Blume–Capel model on the maple-leaf lattice, with J₁, J₁′, J₁″, h and D

The infinite maple-leaf lattice consists of the integer points (x, y) with x + 3y not divisible by 7, with metric R² = x² + xy + y². Each site has a spin S = 0 or ±1, and H = Σ J SᵢSⱼ + Σ D Sᵢ² − Σ h Sᵢ, counting each pair once, with couplings labelled by symmetry class.

class | R² | example | pairs per site
1 | 1 | (1,0) to (2,0) | 1
1′ | 1 | (1,0) to (0,1) | 1
1″ | 1 | (0,1) to (1,1) | 1/2

Bound the ground-state energy per site, E₀, for (J₁, J₁′, J₁″, h, D) = (2, 1, 2, 2, 2), (4, 2, −2, 6, 3), (3, −1, 2, 1, 2) and (3, 3, 3, 1, 3).

With spatial averages M = ⟨S⟩, Q = ⟨S²⟩ and C = ⟨SᵢSⱼ⟩, the energy per site is E = J₁C₁ + J₁′C₁′ + (1/2)J₁″C₁″ − hM + DQ. An inequality that holds in every state of a small cluster can be averaged over all the cluster's symmetry images. That makes it a linear constraint on these moments in any configuration, periodic or not. Below, a, b, c, … are the values on a cluster's sites, in order, and brackets give the classes of their pairs. Each step adds a constraint that the last optimum violates, and minimizes E again. The steps were picked from a wider search, with the final certificate known.

For (2, 1, 2, 2, 2), E = −2M + 2Q + 2C₁ + C₁′ + C₁″. Term by term, E ≥ −6 at the moments (M, Q, C₁, C₁′, C₁″) = (1, 0, −1, −1, −1).
On the site a (1,0), the integer N = a has ⟨N⟩ = M and ⟨N²⟩ = Q, so N(N−1) ≥ 0 gives L₁ = −M + Q ≥ 0. It was −1 at the last optimum; now linear programming gives E ≥ −4 at (1, 1, −1, −1, −1).
On (0,1), (1,1) [in class 1″], (a+b)(a+b−1) ≥ 0 gives L₂ = −M + Q + C₁″ ≥ 0. It was −1; now E ≥ −3 at (1, 1, −1, −1, 0).
On (1,0), (0,1) [in class 1′], (a+b)(a+b−1) ≥ 0 gives L₃ = −M + Q + C₁′ ≥ 0. It was −1; now E ≥ −2 at (1, 1, −1, 0, 0).
On the equilateral triangle a (1,0), b (0,1), c (1,1) [ac in class 1; ab in 1′; bc in 1″], (a+b+c)(a+b+c−1) ≥ 0 gives L₄ = −3M + 3Q + 2C₁ + 2C₁′ + 2C₁″ ≥ 0. It was −2; now E ≥ −1 at (1, 1, −1, 0, 1).
On (1,0), (2,0), (1,1) [all pairs in class 1], (a+b+c)(a+b+c−1) ≥ 0 gives L₅ = −M + Q + 2C₁ ≥ 0. It was −2; now E ≥ 0 at (1, 1, 0, 0, 0).
The certificate is E = (1/2)L₄ + (1/2)L₅, in which no term is negative. From above, a search of periodic cells suggests S = −1 where x − y ≡ 0 mod 3; otherwise S = +1 (18-site cell). Per cell SᵢSⱼ sums to −6 over 18, −6 over 18 and −3 over 9 pairs, and the moments are (1/3, 1, −1/3, −1/3, −1/3), so E₀ = 0.
Relative to the ordering energy (a uniformly random configuration’s energy minus this one’s), 4/3, the gap went 450%, 300%, 225%, 150%, 75%, 0, and dropping one constraint reopens it to 75% (L₄) or 75% (L₅). In this structure (0,1), (0,4), (0,10), (0,13), (0,16) and (0,19) and their periodic copies can each change at no cost, and no two share a term, so the residual entropy is at least (1/3) ln 2 per site.

For (4, 2, −2, 6, 3), E = −6M + 3Q + 4C₁ + 2C₁′ − C₁″. With L₁ to L₅, E ≥ −4 at (1, 1, 0, 0, 1).
On the sites of L₃, −a − b + ab ≥ −1 in all 3² states, so L₆ = 1 − 2M + C₁′ ≥ 0. It was −1; now E ≥ −5/2 at (1/2, 1/2, 0, 0, 1).
On the sites of L₂, (a−b)(a−b−1) ≥ 0 gives L₇ = Q − C₁″ ≥ 0. It was −1/2; now E ≥ −2 at (1, 1, 0, 1, 1).
The certificate is E + 2 = 2L₅ + 2L₆ + L₇. Take S = −1 where 2x − y ≡ 1, 6 mod 7; otherwise S = +1 (6-site cell). Per cell SᵢSⱼ sums to −2 over 6, −2 over 6 and 3 over 3 pairs, and the moments are (1/3, 1, −1/3, −1/3, 1), so E₀ = −2.
Relative to the ordering energy, 2 + 2 = 4, the gap went 50%, 13%, 0, and dropping one constraint reopens it to 100% (L₅), 50% (L₆) or 13% (L₇).

For (3, −1, 2, 1, 2), E = −M + 2Q + 3C₁ − C₁′ + C₁″. With L₁ to L₇, E ≥ −5/2 at (−1, 0, −1/2, 1, −1).
On the sites of L₂, (a+b)(a+b+1) ≥ 0 gives L₈ = M + Q + C₁″ ≥ 0. It was −2; now E ≥ −3/2 at (0, 1, −1/2, 1, −1).
On the sites of L₄, (2b+c−a)(2b+c−a−1) ≥ 0 gives L₉ = −M + 3Q − C₁ − 2C₁′ + 2C₁″ ≥ 0. It was −1/2; now E ≥ −10/7 at (−1/7, 1, −4/7, 1, −6/7).
On the sites of L₅, ab + ac + bc ≥ −1 in all 3³ states, so L₁₀ = 1 + 3C₁ ≥ 0. It was −5/7; now E ≥ −5/6 at (1/3, 1, −1/3, 1, −1/2).
The certificate is E + 5/6 = (1/2)L₅ + (1/2)L₉ + (5/6)L₁₀. Take S = 0 where x − 4y ≡ 4, 6, 12 mod 21; S = −1 for 9, 10, 13, 15, 18, 19; otherwise S = +1 (18-site cell). Per cell SᵢSⱼ sums to −6 over 18, 12 over 18 and −6 over 9 pairs, and the moments are (1/6, 5/6, −1/3, 2/3, −2/3), so E₀ = −5/6.
Relative to the ordering energy, 4/3 + 5/6 = 13/6, the gap went 77%, 31%, 27%, 0, and dropping one constraint reopens it to 15% (L₅), 23% (L₉) or 27% (L₁₀). The simpler choice of S = −1 where 2x − y ≡ 2, 5 mod 14; S = 0 for 8, 10, 11, 13; otherwise S = +1 (12-site cell) has moments (1/3, 2/3, −1/6, 1/6, 1/2), so the certificate's nonzero terms are L₉ = 5/2 and L₁₀ = 1/2, and it lies (1/2)·(5/2) + (5/6)·(1/2) = 5/3 above the lower bound.

For (3, 3, 3, 1, 3), E = −M + 3Q + 3C₁ + 3C₁′ + (3/2)C₁″. With L₁ to L₁₀, E ≥ −25/12 at (−5/12, 7/12, −1/3, −1, −1/6).
On the sites of L₃, (a+b)(a+b+1) ≥ 0 gives L₁₁ = M + Q + C₁′ ≥ 0. It was −5/6; now E ≥ −5/4 at (0, 1, −1/3, −1, −1/6).
On the sites of L₄, a² + b² + 2ab + ac + bc ≥ 0 in all 3³ states, so L₁₂ = 2Q + C₁ + 2C₁′ + C₁″ ≥ 0. It was −1/2; now E ≥ −2/3 at (1/6, 5/6, −1/3, −2/3, 0).
The certificate is E + 2/3 = (1/6)L₃ + (1/6)L₄ + (1/6)L₆ + (1/2)L₁₀ + (7/6)L₁₂. Take S = 0 where x − 4y ≡ 3, 6, 12 mod 21; S = −1 for 1, 4, 10, 13, 16, 19; otherwise S = +1 (18-site cell). Per cell SᵢSⱼ sums to −6 over 18, −12 over 18 and 0 over 9 pairs, which matches the optimum, so E₀ = −2/3.
Relative to the ordering energy, 2 + 2/3 = 8/3, the gap went 53%, 22%, 0, and dropping one constraint reopens it to 4.2% (L₄), 1.3% (L₆), 4.5% (L₁₀) or 22% (L₁₂). Dropping just L₃ costs nothing. For general couplings the multipliers are (h + 7D − 2J₁′ − 5J₁″)/6 on L₃, (J₁″ + h + D − 2J₁′)/6 on L₄, (4J₁′ + J₁″ + h − 5D)/6 on L₆, (2J₁ − J₁″)/6 on L₁₀ and (4J₁′ + J₁″ − 2h − 2D)/6 on L₁₂. Varying h alone, the proof holds for 0 ≤ h ≤ 9/2.

The searches whose results were kept took 0.2 s.